Ranking 5 shapes of H₄³⁺

Shape I: Sites 1–4 are fixed in the xy plane at (0,1), (1,0), (1,2) and (2,1), with x in units of 1.75 and y in units of 1.75√3.
Shape II: Sites 1–4 are fixed at (0,0,1), (1,0,0), (2,0,1) and (3,1,1), in units of 3.5/√2.
Shape III: Sites 1–4 are fixed at (0,0,1), (1,1,0), (2,2,1) and (3,3,0), in units of 3.5/√3.
Shape IV: Sites 1–4 are fixed at (0,0,0), (0,0,1), (0,1,1) and (1,1,1), in units of 3.5.
Shape V: Sites 1–4 are fixed at (0,0,0), (0,0,2), (1,1,1) and (1,1,3), in units of 3.5/√3.
Each site holds a proton. An electron in ℝ³ has H = −½Δ − Σ Zᵢ/rᵢ in atomic units, Zᵢ being the 4 charges and rᵢ its distances to them. How do I, II, III, IV and V rank by the ground energy E, and by E + U with the nuclear repulsion U?

Bounds are rounded outwards (lower ones down, upper ones up). Differences and the percentage come from the printed bounds.

First, each one's point group, its repulsion, and the upper bound from an atomic orbital exp(−Zᵢrᵢ) on the best site:
I (D₂h): U = 5/3.5 + 1/√36.75 is in [1.593528, 1.593529]. Site 1 feels the potential 3/3.5 ≈ 0.857, and gives E ≤ −1.35.
II (C₁): U = 3/3.5 + 1/√24.5 + 1/√36.75 + 1/√61.25 is in [1.351905, 1.351906]. Site 3 feels the potential 2/3.5 + 1/4.95 ≈ 0.773, and gives E ≤ −1.27.
III (C₂h): U = 3/3.5 + 2/√(98/3) + 1/√(232.75/3) is in [1.320601, 1.320602]. Site 2 feels the potential 2/3.5 + 1/5.72 ≈ 0.746, and gives E ≤ −1.24.
IV (C₂): U = 3/3.5 + 2/√24.5 + 1/√36.75 is in [1.426161, 1.426162]. Site 2 feels the potential 2/3.5 + 1/4.95 ≈ 0.773, and gives E ≤ −1.27.
V (C₂h): U = 3/3.5 + 2/√(49/3) + 1/√(134.75/3) is in [1.501223, 1.501224]. Site 2 feels the potential 2/3.5 + 1/4.04 ≈ 0.819, and gives E ≤ −1.31.

By Lieb's monotonicity theorem, E can't fall if none of the 6 distances shrinks.
E(I) ≤ E(IV): sending I's sites 1–4 to IV's 2, 1, 4, 3 stretches R₁₃ from 3.5 to 4.95 and R₂₄ from 3.5 to 4.95.
E(I) ≤ E(V): sending I's sites 1–4 to V's 2, 1, 4, 3 stretches R₁₂ from 3.5 to 4.04, R₂₃ from 6.06 to 6.70 and R₃₄ from 3.5 to 4.04.
E(IV) ≤ E(II): going from one to the other stretches R₁₄ from 6.06 to 7.83 and R₂₄ from 4.95 to 6.06.
E(IV) ≤ E(III): going from one to the other stretches R₁₃ from 4.95 to 5.72, R₁₄ from 6.06 to 8.81 and R₂₄ from 4.95 to 5.72.
E(V) ≤ E(II): sending V's sites 1–4 to II's 1, 3, 2, 4 stretches R₁₂ from 4.04 to 4.95, R₁₄ from 6.70 to 7.83 and R₃₄ from 4.04 to 6.06.
E(V) ≤ E(III): sending V's sites 1–4 to III's 1, 3, 2, 4 stretches R₁₂ from 4.04 to 5.72, R₁₄ from 6.70 to 8.81 and R₃₄ from 4.04 to 5.72.

Write E = −k²/2. Relative to −½Δ + k²/2, each k/rᵢ has the eigenvalue 1/n on the nth shell of Sturmians (hydrogen orbitals with exponent k) about its site. Raising these to 1/(N+1) past shell N can only strengthen the attraction, and dropping them only weaken it, so finite matrices enclose E (Birman–Schwinger). The table has these enclosures, and how many of the 10 pairs they order.
N | I | II | III | IV | V | by E | by E+U | time
2 | [−2.03, −0.94] | [−2.02, −0.82] | [−2.02, −0.80] | [−2.02, −0.85] | [−2.03, −0.89] | 0 | 0 | 0.1 s
4 | [−1.54, −1.37] | [−1.45, −1.16] | [−1.44, −1.13] | [−1.46, −1.23] | [−1.50, −1.30] | 0 | 0 | 0.1 s
6 | [−1.496, −1.453] | [−1.363, −1.287] | [−1.349, −1.263] | [−1.394, −1.336] | [−1.444, −1.395] | 7 | 3 | 0.3 s
9 | [−1.484, −1.469] | [−1.342, −1.319] | [−1.326, −1.300] | [−1.377, −1.358] | [−1.430, −1.414] | 9 | 9 | 1.5 s

N = 9 leaves open II/III in E, and II/III in E + U. The ground state is invariant under its point group, and the same shells give a floor ρ under the second invariant level. So an invariant Gaussian trial function with variance σ² has Temple's E ≥ ⟨H⟩ − σ²/(ρ − ⟨H⟩).
II: 452 functions (12 s) give E ≤ ⟨H⟩ ≤ −1.333091 and σ² ≤ 1.98×10⁻⁵; with ρ = −1.22, E(II) ≥ −1.333091 − 1.98×10⁻⁵/0.113091 ≥ −1.33327.
III: 164 functions (5.9 s) give E ≤ ⟨H⟩ ≤ −1.3158308 and σ² ≤ 2.03×10⁻⁵; with ρ = −1.08, E(III) ≥ −1.3158308 − 2.03×10⁻⁵/0.2358308 ≥ −1.315917.

With the best bounds above, the differences in E are V − I in [0.039, 0.070], IV − V in [0.037, 0.072], II − IV in [0.024, 0.044] and III − II in [0.01717, 0.01744]. So I < V < IV < II < III. The widest enclosure is 12% of the least difference between I and III, 0.153083. The differences in E + U are II − III in [0.01386, 0.01414], IV − II in [0.030, 0.050], V − IV in [0.003, 0.039] and I − V in [0.022, 0.054]. So III < II < IV < V < I.